The π population of N4 in imidazo[1,2-a]pyridine from energy bounds alone

Imidazo[1,2-a]pyridine, C₇H₆N₂, has the SMILES c1ccn2ccnc2c1, whose order numbers its heavy atoms. It is held planar, with these (y, z) in Å: C1 (−0.91, −1.91), C2 (0.52, −1.95), C3 (1.24, −0.79), N4 (0.58, 0.42), C5 (1.05, 1.72), C6 (−0.08, 2.51), N7 (−1.23, 1.77), C8 (−0.83, 0.50), C9 (−1.57, −0.70). Hydrogens lie on the outer bisectors, with C–H = 1.09 Å. Ĥ is the Coulomb Hamiltonian of 10 π electrons (52 more are frozen) in 8 orbitals: π₁² π₂² π₃² π₄² π₅² of Hartree–Fock (RHF) in 6-31G, and the lowest 3 of the 4 virtual π combinations closest to the STO-3G space. Its rounded integrals define a finite-basis problem, not the continuum one. Energies are in mEh, with totals counted from E(RHF) = −377.285 Eh. The Fock levels are π₁ −632 (42% on N4), π₂ −471, π₃ −442 (26% on C9), π₄ −333 (26% on C6), π₅ −287 (27% on C5), π₆ 175 (25% each on C3 and C9), π₇ 220 (25% each on C2 and C8) and π₈ 332 (38% on C6). Percentages are uncertified weights of orbitals on atoms and, below, of vectors in excitations i → a of the RHF determinant (only the largest are listed).

ψ is the lowest of 1176 ¹A′ states (in Cs), and A is the π population of N4, the number of electrons in its atomic orbital. Operators are projected on these states. Atomic orbitals are the valence STO-3G functions, projected on all valence π orbitals, inactive ones included, and Löwdin-orthogonalized. Enclose ⟨A⟩ in ψ from the concavity of the lowest energy of Ĥ + λA, using a sharp floor under the second level and these trial states, found anew at each λ in fixed orbitals: configuration interaction truncated by excitation rank. Bounds are rounded outwards. Widths are taken from the printed bounds; other table entries, intermediate steps and diagnostics use unrounded values.

As exceptions, the worked example's bounds on ⟨A⟩, its δ, each λ* and ratios quoted in the text come from the printed numbers. The Ritz bound U is rounded up, and Temple's L down.

Shell by shell, RHF gives 2×0.4158 (π₁) + 2×0.0165 (π₂) + 2×0.1808 (π₃) + 2×0.1237 (π₄) + 2×0.0024 (π₅) ≈ 1.478. A's spectrum lies between A₋ = 0 and A₊ = 1.88. With ψ as a trial state, the lowest ¹A′ level of Ĥ + λ(A − 1.48) obeys E₀(λ) ≤ E₀(0) + λ(⟨A⟩ − 1.48). So ⟨A⟩ is enclosed by a Ritz bound U ≥ E₀(0) and Temple's L = E − σ²/(β − E) ≤ E₀(±λ), where E and σ are a trial state's mean energy and spread. β is the second level (at λ = 0, 32% π₅ → π₆) rounded down, and is proved by an untimed Cholesky factorization after lifting the lowest state. λ is in mEh.

CISDT (466 functions) has U = −66.6. At λ = 200, L = −92.79 − 65.494²/(160 + 92.79) ≈ −109.8, so ⟨A⟩ ≥ 1.48 + (−109.8 + 66.6)/200 ≈ 1.26. At λ = −200, L = −84.49 − 68.744²/(161 + 84.49) ≈ −103.8, so ⟨A⟩ ≤ 1.48 + (−66.6 + 103.8)/200 ≈ 1.67.
λ | E | σ | β | L | ⟨A⟩
−1000 | −318.3 | 91.9 | −88 | −355.1 | ≤ 1.77
−500 | −155.5 | 74.5 | 83 | −178.8 | ≤ 1.71
−200 | −84.5 | 68.7 | 161 | −103.8 | ≤ 1.67
−100 | −71.3 | 68.2 | 176 | −90.1 | ≤ 1.72
−50 | −67.7 | 68.1 | 181 | −86.4 | ≤ 1.88
0 | −66.6 | 68.0 | 183 | −85.2 | –
50 | −68.3 | 67.8 | 182 | −86.7 | ≥ 1.07
100 | −73.1 | 67.4 | 179 | −91.1 | ≥ 1.23
200 | −92.8 | 65.5 | 160 | −109.8 | ≥ 1.26
500 | −238.3 | 58.0 | −16 | −253.5 | ≥ 1.10
1000 | −735.8 | 107 | −575 | −806.8 | ≥ 0.73

Summed over excited states, the uncertified curvature −E₀″(0) is χ = 2×0.128²/326 (19% π₅ → π₈) + 2×0.139²/394 (29% π₃ → π₆) + 2×0.140²/407 (36% π₃ → π₇) + 2×0.234²/538 (17% π₁ → π₆) + … ≈ 0.00111. If the uncertainty δ = U − L(0) = 18.6 and χ stayed constant, ±λ would give a width of 2δ/λ + χλ, which is least, 0.41, at λ* = √(37.2/0.00111) ≈ 180. Of the actual 0.41, rounding aside, about 55% comes from curvature, 38% from the errors of L and the rest from the error of U.

For each trial space, trying round λ in a range set by λ*, the excitation gap and A's spread, and with the width in units of 0.00231, the distance from RHF's 1.47829 to the uncertified true 1.47598:
trial | dimension | ms each | δ | λ* | best λ tried | lower | upper | width
RHF | 1 | <0.1 | 320 | 760 | ±200 | A₋ | A₊ | 810
CISD | 136 | 0.9 | 24 | 210 | ±200 | 1.18 | 1.74 | 240
CISDT | 466 | 11 | 19 | 180 | ±200 | 1.26 | 1.67 | 180
CISDTQ | 901 | 67 | 0.54 | 31 | 20, −50 | 1.438 | 1.515 | 33
CISDTQ5 | 1126 | 150 | 0.27 | 22 | ±20 | 1.451 | 1.501 | 22

From CISDT to CISDTQ5, δ shrinks 70-fold and the width 8.2-fold. Of the uncertified shift, −0.00231, changes of occupation (chiefly π₄ −0.052, π₅ −0.062, π₆ +0.066, π₇ +0.060 and π₈ +0.050) supply −0.00341. The other 0.00110 is off-diagonal, A_pq times the density matrix, with its largest terms from π₁–π₄ (2×0.227×0.00776 ≈ 0.0035), π₁–π₆ (2×0.214×(−0.00794) ≈ −0.0034) and π₁–π₇ (2×0.150×(−0.00887) ≈ −0.0027).